Be³⁺ in a cavity of radius 8 and in an electric field of 0.03, m = 2: finding a lower bound with a short, complete proof

An electron moves at distance r from a nucleus of charge 4 fixed at the origin. An electric field of 0.03 is parallel to z. A hard wall confines it to r ≤ 8. E is the lowest level with angular momentum 2 about the z axis. In atomic units
  H = −∇²/2 + V, with V = 3z/100 − 4/r.
A large variational calculation gives E ≈ −0.891112 (computed). The task is to prove a lower bound without a basis set, and to find an upper bound.

The configurations are |z| ≤ r with r ≤ 8. The lowest state is unique and has no nodes beyond those that its symmetry forces, so it is χ times a function of r and z, where χ = (x + iy)². As ∇²χ = 0, ∇²(χf) = χΔf, where Δf = ∇²f + 2∇χ·∇f/χ. Then
  |∇r|² = 1, |∇z|² = 1, ∇r·∇z = z/r, Δr = 6/r, Δz = 0.

The local energy of φ = χ exp(−S) is
  W = Hφ/φ = V + ΔS/2 − |∇S|²/2.
For any state ψ of this form, integration by parts gives ⟨ψ|H − W|ψ⟩ = ∫|∇ψ − ψ∇φ/φ|²/2 ≥ 0, so E ≥ inf W (Barta's inequality). Here S must be finite inside the region. It may have cusps, but no kink across a surface, which would add a delta function to W. To be checked by hand, the proof must be short, so allow at most 25 terms in the numerator of W minus a constant, as one fraction in r and z. Limits are for ε → 0⁺. Proved bounds are rounded outwards.

A beam search adds simple terms to S one at a time, within that limit, with constants sized from the variational calculation. At each step it keeps up to three forms of S, judged by their gap to the computed E and the length of the numerator, and in all it tries about 70. The steps below retrace the start of the winning form, and show in hindsight that all but the last fall short of the final bound. Each new term is compared with others that are picked afterwards, from those that do clearly worse, or from the best few of those that are too long for the search.

Start with S = αr + βz + γ ln(8 − r), for which
  W = (3α − 4)/r − β²/2 + 3z/100 − 3γ/(r(8 − r)) − γ/(2(8 − r)²) − (α − γ/(8 − r))²/2 − βz(α − γ/(8 − r))/r.
A search over simple configurations finds a few that bound inf W from above.
  At r = 7, z = −6.6 (at 161° to +z), W is W₁ = −α²/2 + 33αβ/35 + αγ − β²/2 − 33βγ/35 − γ²/2 + 3α/7 − 13γ/14 − 2693/3500.
  At r = 1, z = 1 (along +z), W is W₂ = −α²/2 − αβ + αγ/7 − β²/2 + βγ/7 − γ²/98 + 3α − 43γ/98 − 397/100.
  At r = 2, z = 2 (along +z), W is W₃ = −α²/2 − αβ + αγ/6 − β²/2 + βγ/6 − γ²/72 + 3α/2 − 19γ/72 − 97/50.
So inf W ≤ 3W₁/5 + 11W₂/50 + 9W₃/50 = −α²/2 + 29αβ/175 + 463αγ/700 − β²/2 − 353βγ/700 − 5973γ²/19600 + 831α/700 − 13743γ/19600 − 58949/35000, which is concave. Whatever the coefficients, that is at most −0.958.

Some candidates for a term δf, with all the coefficients optimized (computed):
  f | terms in the numerator | best δ | inf W
  z/(5 + r)² | 26 | −2.9 | −0.942
  ln(3 + r² − z²) | 36 | 0.057 | −0.948
  rz | 14 | 0.010 | −0.908
  r²z² | 25 | −0.00028 | −0.925
Another candidate within the limit, ln(5 + r − z), does better at this step. But the winning form has f = rz, for which Δf = 8z/r, so that S = αr + βz + γ ln(8 − r) + δrz.
The winning form has two more terms, r³ and z², which raise inf W to about −0.89166 (computed). But no short proof is found beyond this step, so stop here.
This step's optimum has α ≈ 1.33, β ≈ 0.0449, γ ≈ −0.00232 and δ ≈ 0.0103. To leave room to round the coefficients, aim for E ≥ −0.91. No short proof of that is found, nor of E ≥ −0.915, so settle for E ≥ −0.92.

Round the coefficients to fractions one at a time, optimizing the rest again. Repeat with larger denominators, and keep the shortest proof found. With S = 67r/50 + z/20 + rz/100,
  ∂S/∂r = 67/50 + z/100
  ∂S/∂z = 1/20 + r/100
  ΔS = 201/(25r) + 2z/(25r)
Multiply W + 0.92 by D = 20000r, which is positive, one part at a time:
  D(V + 0.92) = −80000 + 18400r + 600rz
  DΔS/2 = 80400 + 800z
  D|∇S|²/2 = r(134 + z)² + 2z(134 + z)(5 + r) + r(5 + r)²
    = 17981r + 1340z + 10r² + 536rz + 10z² + r³ + 3rz²
  N = D(W + 0.92) = 400 + 419r − 540z − 10r² + 64rz − 10z² − r³ − 3rz²
Take out factors that can't be negative in any configuration:
  N = 28(r − z) + 64(8 − r)(r − z) + 34(r² − z²) + 2(8 − r)³/3 + (8 − r)(r² + 6z²)/2 + 176/3 + 7r + r³/6
In the final forms, every term is a product of squares and of factors that are nonnegative in the allowed ranges, so W ≥ −0.92 everywhere, and E ≥ −0.92.

For an upper bound, try ψ = χP, with P equal to (8 − r) times a polynomial. With the parameters optimized (computed), a constant polynomial gives −0.4688. Add up to three more terms, one at a time, for as long as each closes at least 5% of the gap to the computed E and leaves the working short.
For the first of them, eight candidates are tried. The best, and a few of those that do clearly worse, would give:
  r²: −0.6011
  r: −0.6375
  z²: −0.4833
Keep r.
The other seven are tried for the next term, and are listed in the same way:
  rz: −0.6405
  rz²: −0.6386
  r²: −0.7532
  z: −0.6424
Keep r².
The other six are tried for the next term, and are listed in the same way:
  z²: −0.7532
  r³: −0.8297
  r²z: −0.7537
  rz: −0.7540
  rz²: −0.7532
Keep r³.

Take S = 0 and P = (253 − 120r + 19r² − r³)(8 − r). By the variational principle E ≤ ⟨WP² + |∇P|²/2⟩/⟨P²⟩, where ⟨X⟩ is the mean of X with weight |χ|². Here
  W = V + ΔS/2 − |∇S|²/2 = 3z/100 − 4/r
  P² = 4096576 − 4910224r + 2572425r² − 769168r³ + 143534r⁴ − 17114r⁵ + 1273r⁶ − 54r⁷ + r⁸
  |∇P|²/2 = (1213 − 544r + 81r² − 4r³)²/2
Averaged over directions with weight |χ|², z → 0. The radial integral has the weight r⁶, with r from 0 to 8. Every integrand is then a polynomial.
With the exact means, ⟨P²⟩ ≈ 179.74 and ⟨WP² + |∇P|²/2⟩ ≈ −148.67, which proves E ≤ −0.8271.

Together, −0.92 ≤ E ≤ −0.8271, a window of 0.0929.